Moment hierarchy for the spin-1/2 Heisenberg model on a modulated honeycomb lattice, J = (0.6, −1)

Spins 1/2 sit on an infinite honeycomb lattice with a periodic pattern of couplings. Its 2D cell has eight sites (A1 to A6, B1, B2), and A4(0,−1) is A4 shifted by (0,−1) cells. Each cell's twelve bonds form two symmetry classes:
class 1, J₁ = 0.6: A1–B1, A2–B1, A3–B2, A4–B2, A5–B1, A6–B2 (making three-arm stars)
class 2, J₂ = −1: A1–A4(0,−1), A1–A6, A2–A3, A2–A4(−1,0), A3–A5(0,1), A5–A6(−1,0) (making hexagons)
H = Σ J Sᵢ·Sⱼ counts each bond once, with ħ = 1. Bound the ground-state energy per site, e.

Bounds and proved ranges are rounded outwards (lower ends down, upper ends up), and a tiny safety margin can shift even round values. Gaps and percentages come from the printed numbers.

Let c₁, c₂ be the means of ⟨S·S⟩ over each class. Then e = 0.45 c₁ − 0.75 c₂. Squares give a first bound. Their four-spin terms cancel by S×S = iS, and an unbonded pair is given its extreme S·S.
Let S be B1's spin, and L₁ the sum over A1, A2, A5. For U = −2.5 S − 0.5 L₁ + iS×L₁ and V = 1.3 + S·L₁,
  0 ≤ U†·U + V² = 6.3775 + 8.1 S·L₁ + L₁².
On average S·L₁ = 3c₁ and L₁² ≤ 3.75, so 24.3 c₁ ≥ −10.1275.
Multiplying by 1/54 gives e ≥ −0.18755 + R, with the remainder R = −0.75 c₂. Since c₂ ≤ 1/4, R ≥ −0.1875. So e ≥ −0.3751.

Any state bounds e from above. These repeat a unit along the given cell vectors, perhaps with commuting or disjoint gates on top, so that interval arithmetic can evaluate them on the infinite lattice.
optimized unit | repeated by | e ≤
eight unentangled spins | (1,0) (0,1) | −0.3 + 10⁻⁶
eight spins with 12 commuting gates exp(−iθSᶻSᶻ), one a bond, in local axes | (1,0) (0,1) | −0.3375
one 16-site cluster | (1,0) (1,−2) | −0.3417
one 16-site cluster joined by four 4-site gates | (1,0) (1,−2) | −0.3440

The matrix ⟨P†Q⟩ over any list of operators is positive semidefinite in every state. A ground state averaged over symmetries keeps its energy, so entries can be equated under translations and 12 point operations, and many vanish or coincide by spin symmetries and time reversal. Optimizing over the remaining entries, or moments, is a semidefinite program, whose dual certificate is verified in interval arithmetic. Lists are centred on A1 and B1, with 1 included, and reach is the sum of an operator's sites' distances from the centre, in bonds. For example, with A1, B1, A6 as sites 0 to 2, the matrix's real part, summed over components, includes
P \ Q | S₀ | S₁ | S₂ | iS₀×S₁ | iS₀×S₂
S₀ | 3/4 | c₁ | c₂ | −c₁ | −c₂
S₁ | c₁ | 3/4 | ⟨S₁·S₂⟩ | c₁ | 0
S₂ | c₂ | ⟨S₁·S₂⟩ | 3/4 | 0 | c₂
iS₀×S₁ | −c₁ | c₁ | 0 | 3/8 − (1/2)c₁ | (1/2)⟨S₁·S₂⟩
iS₀×S₂ | −c₂ | 0 | c₂ | (1/2)⟨S₁·S₂⟩ | 3/8 − (1/2)c₂

rung | operators added (how many at each centre) | moments | e ≥ | relative gap to −0.3440 | uncertified c₁, c₂ | seconds
1 | Sᵢ to reach 1 (4+4) | 5 | −0.9001 | 162% | −0.750, 0.750 | <0.1
2 | Sᵢ to reach 6 (64+64) | 102 | −0.9001 | 162% | −0.750, 0.750 | <0.1
3 | Sᵢ·Sⱼ on bonds to reach 7 (36+36) | 176 | −0.4235 | 23% | −0.524, 0.250 | <0.1
4 | Sᵢ×Sⱼ on bonds to reach 7 (36+36) | 324 | −0.3627 | 5.4% | −0.415, 0.234 | 0.2
5 | rank-2 SᵢSⱼ on bonds to reach 7 (36+36) | 324 | −0.3627 | 5.4% | −0.415, 0.234 | 0.2
6 | products of spins two steps apart to reach 4 (81+81) | 976 | −0.3526 | 2.5% | −0.398, 0.231 | 0.8
7 | three-spin products to reach 3 (36+36) | 1364 | −0.3466 | 0.76% | −0.385, 0.231 | 1
8 | Sᵢ·Sⱼ on bonds to reach 11 (81+81); Sᵢ×Sⱼ on bonds to reach 11 (81+81); rank-2 SᵢSⱼ on bonds to reach 11 (81+81); products of spins two steps apart to reach 8 (270+270); three-spin products to reach 7 (108+108) | 4457 | −0.3462 | 0.64% | −0.385, 0.230 | 30
Rank 2 is the symmetric traceless part of the tensor product, and pairs two steps apart get all three products. Three-spin products live on connected triples, as Sᵢ(Sⱼ·Sₖ) and Sᵢ·(Sⱼ×Sₖ). The levels of a three-arm star require 3c₁ ≥ −1.25, but rungs 1, 2 and 3 have −2.250, −2.250 and −1.572. Rung 4 has −1.245.

Starting from rung 7's −0.3466, each group of operators is either dropped or extended by one shell, and the extensions' gains were used to choose rung 8:
operators | e ≥ if dropped | next reach (how many) | moments | e ≥ if extended
Sᵢ | −0.3480 | 7 (85+85) | 1535 | −0.3466
Sᵢ·Sⱼ on bonds | −0.3467 | 9 (57+57) | 1466 | −0.3466
Sᵢ×Sⱼ on bonds | −0.3481 | 9 (57+57) | 1566 | −0.3465
rank-2 SᵢSⱼ on bonds | −0.3466 | 9 (57+57) | 1668 | −0.3466
products of spins two steps apart | −0.3474 | 6 (162+162) | 1863 | −0.3464
three-spin products | −0.3526 | 5 (48+48) | 1565 | −0.3465
Dropping three-spin products costs most, 0.006 or 231% of that rung's gap. Adding Sᵢ·Sⱼ on bonds gained 0.4766 at first, but only 0.0001 of that is lost by dropping them now.

Rung 8 raises the −0.3751 worked out above to −0.3462, with a separate certificate that isn't printed. So −0.3462 ≤ e ≤ −0.3440, which is 0.0440 to 0.0462 below the unentangled state's −0.3. Quantum Monte Carlo on 800 sites at temperature 1/40 gives an uncertified −0.3448 ± 0.0001, 64% of the way from the lower bound to the upper. Minimizing and maximizing a mean under rung 7 and e ≤ −0.3440 bounds it too.
symmetry-averaged mean | rung 8, uncertified | best trial state | proved range
c₁ | −0.385 | −0.386 | −0.402 to −0.363
c₂ | 0.230 | 0.227 | 0.217 to 0.241
S·S on A1–A2 (2 steps) | 0.248 | not run | ≥ 0.228
S·S on A1–B2 (2 steps) | −0.224 | not run | −0.255 to −0.191
S·S on A1–A3 (3 steps) | 0.230 | not run | 0.199 to 0.245
S·S on A1–A3(1,−1) (3 steps) | 0.218 | not run | ≥ 0.160
S·S on A1–A2(1,0) (4 steps) | 0.224 | not run | not run

At other values of J₁, rung 7 and a state with commuting gates, its repeating unit and angles chosen afresh for each row, give these bounds, beside the rung's uncertified means:
J₁ | e ≥ | e ≤ | relative gap | c₁ | c₂ | S·S on A1–A2
0 | −0.1876 | −0.1874 | 0.11% | −0.06 | 0.25 | −0.02
0.2 | −0.2357 | −0.2310 | 2.0% | −0.35 | 0.24 | 0.25
0.4 | −0.2898 | −0.2824 | 2.6% | −0.37 | 0.24 | 0.25
0.8 | −0.4051 | −0.3947 | 2.6% | −0.39 | 0.23 | 0.25
1 | −0.4645 | −0.4530 | 2.5% | −0.40 | 0.22 | 0.25
1.4 | −0.5853 | −0.5716 | 2.4% | −0.41 | 0.21 | 0.25